Closed-form bounds for an acyclic C₁₄H₁₆ non-Kekulé diradical in the Hubbard model

The molecule is C₁₄H₁₆, with the SMILES [CH2]C(=C)C(=C)C(C=C)=C(C=C)C([CH2])=C. Its 14 carbons, numbered in that order, have one π orbital each, and the 13 bonds are 1–2–3, 4–5, 6–7–8, 9–10–11, 12–13, 2–4, 4–6, 6–9, 9–12 and 12–14. The Hamiltonian is H = −t Σ hᵢⱼ + U Σ nᵢ↑nᵢ↓, where hᵢⱼ = Σσ (c†ᵢσ cⱼσ + h.c.) hops along a bond. Here t = 1 and U = 1, so energies are in units of t.

We bracket E₀, the lowest energy of this finite lattice model with 14 π electrons, from the bond graph and its spectrum. Working figures are rounded, while bounds come from interval arithmetic.

Bounds are rounded outwards (lower ones down, upper ones up), and working figures to the nearest. Gaps and percentages come from the printed bounds, and a percentage after “at least” is rounded down.

The graph is bipartite, with the eight atoms 1, 3, 4, 7, 9, 11, 13 and 14 on one sublattice and six on the other, so by Lieb's theorem the ground state has spin 1. Its adjacency matrix A has two zero eigenvalues, and the others are ±x, where y = x² solves y⁶ − 13y⁵ + 61y⁴ − 129y³ + 125y² − 48y + 4 = 0. So x = 2.3074, 1.8737, 1.4142, 1.1616, 0.8383 and 0.3359. Dropping the repulsion gives E₀ ≥ −2Σx ≥ −15.863.

Langer and Mattis's bound splits H − 3.5 by spin, into two copies of Tσ + 0.25Σsᵢ(nᵢσ − ½), where Tσ is one spin's hopping and sᵢ = 2nᵢ,−σ − 1 = ±1 is conserved. With s the diagonal matrix of those signs, each is at least −½tr√(A² + 0.0625 − 0.25(As + sA)). Changing sign on one sublattice reverses only the last term, so by concavity it can be dropped:
E₀ ≥ 3.5 − tr√(A² + 0.0625) ≈ 3.5 − 2(2.3209 + 1.8903 + 1.4361 + 1.1882 + 0.8748 + 0.4187) − 2×0.25 = −13.2580, and the certified bound is E₀ ≥ −13.259.

Counting closed walks avoids the eigenvalues. From tr A² = 26, Jensen's inequality gives E₀ ≥ 3.5 − 14√(13/7 + 0.0625) ≥ −15.898. The graph has 13 bonds, 17 two-bond paths, 20 three-bond paths and five three-armed stars, so tr A⁴ = 2×13 + 4×17 = 94 and tr A⁶ = 2×13 + 12×17 + 6×20 + 12×5 = 410. The Gauss rule with these moments of y = x² has nodes at the roots of 20y² − 103y + 57, 0.6306 and 4.5194, with weights 9.5844 and 4.4156. It can only overestimate √(y + 0.0625), whose fourth derivative is negative, so E₀ ≥ −13.932, which recovers 74% of the 2.639 that Jensen lost.

For upper bounds, let the two spins fill the negative levels of −A with opposite staggered potentials ±Δ. At Δ = 0.1, with ω = √(x² + Δ²), each eigenvalue ±x contributes −x²/ω to the hopping energy and Δ/ω to the total staggered moment.

x | eigenvalues | ω | x²/ω | Δ/ω
2.3074 | 2 | 2.3096 | 2.3052 | 0.0433
1.8737 | 2 | 1.8764 | 1.8710 | 0.0533
1.4142 | 2 | 1.4177 | 1.4107 | 0.0705
1.1616 | 2 | 1.1659 | 1.1573 | 0.0858
0.8383 | 2 | 0.8442 | 0.8324 | 0.1185
0.3359 | 2 | 0.3505 | 0.3219 | 0.2853
0.0000 | 2 | 0.1000 | 0.0000 | 1.0000

The hopping energy is −15.7970, and the moment per atom is m = 0.23667. Each atom's double occupancy is (1 − mᵢ²)/4, and uneven moments only lower the total, so this spin-density wave's repulsion is at most 3.5(1 − m²) ≈ 3.3040, and E₀ ≤ −12.493. A self-consistent unrestricted determinant reaches −12.649, with |n↑ − n↓| = 0.58 (13, 14), 0.57 (1, 3), 0.13 (5), 0.10 (2, 12), 0.06 (6, 8, 9, 11), 0.04 (4) and 0.02 (7, 10) on the atoms in brackets.

A product of singlets puts the two-electron ground state on 2–3, 4–5, 6–9, 7–8, 10–11 and 12–14 (0.5 − √4.25 = −1.5616 each), and leaves one electron on each of atoms 1 and 13. The other seven bonds average to zero, so E₀ ≤ −9.369.

With the unrestricted determinant, −13.259 ≤ E₀ ≤ −12.649, a gap of 4.8% of that state's binding energy from separate atoms. A matrix-product state of bond dimension 200 reaches −12.910, so at least 42% of that gap is on the upper side. The ground state is also a trial state at any other U′, with energy E₀ + (U′ − 1)D, where D = Σ⟨nᵢ↑nᵢ↓⟩. Langer and Mattis's bound is −15.863 at U′ = 0 and −10.473 at U′ = 2.5, so (−10.473 + 12.910)/1.5 ≤ D ≤ (−12.910 + 15.863)/1. The mean double occupancy D/14 therefore lies between 0.116 and 0.211.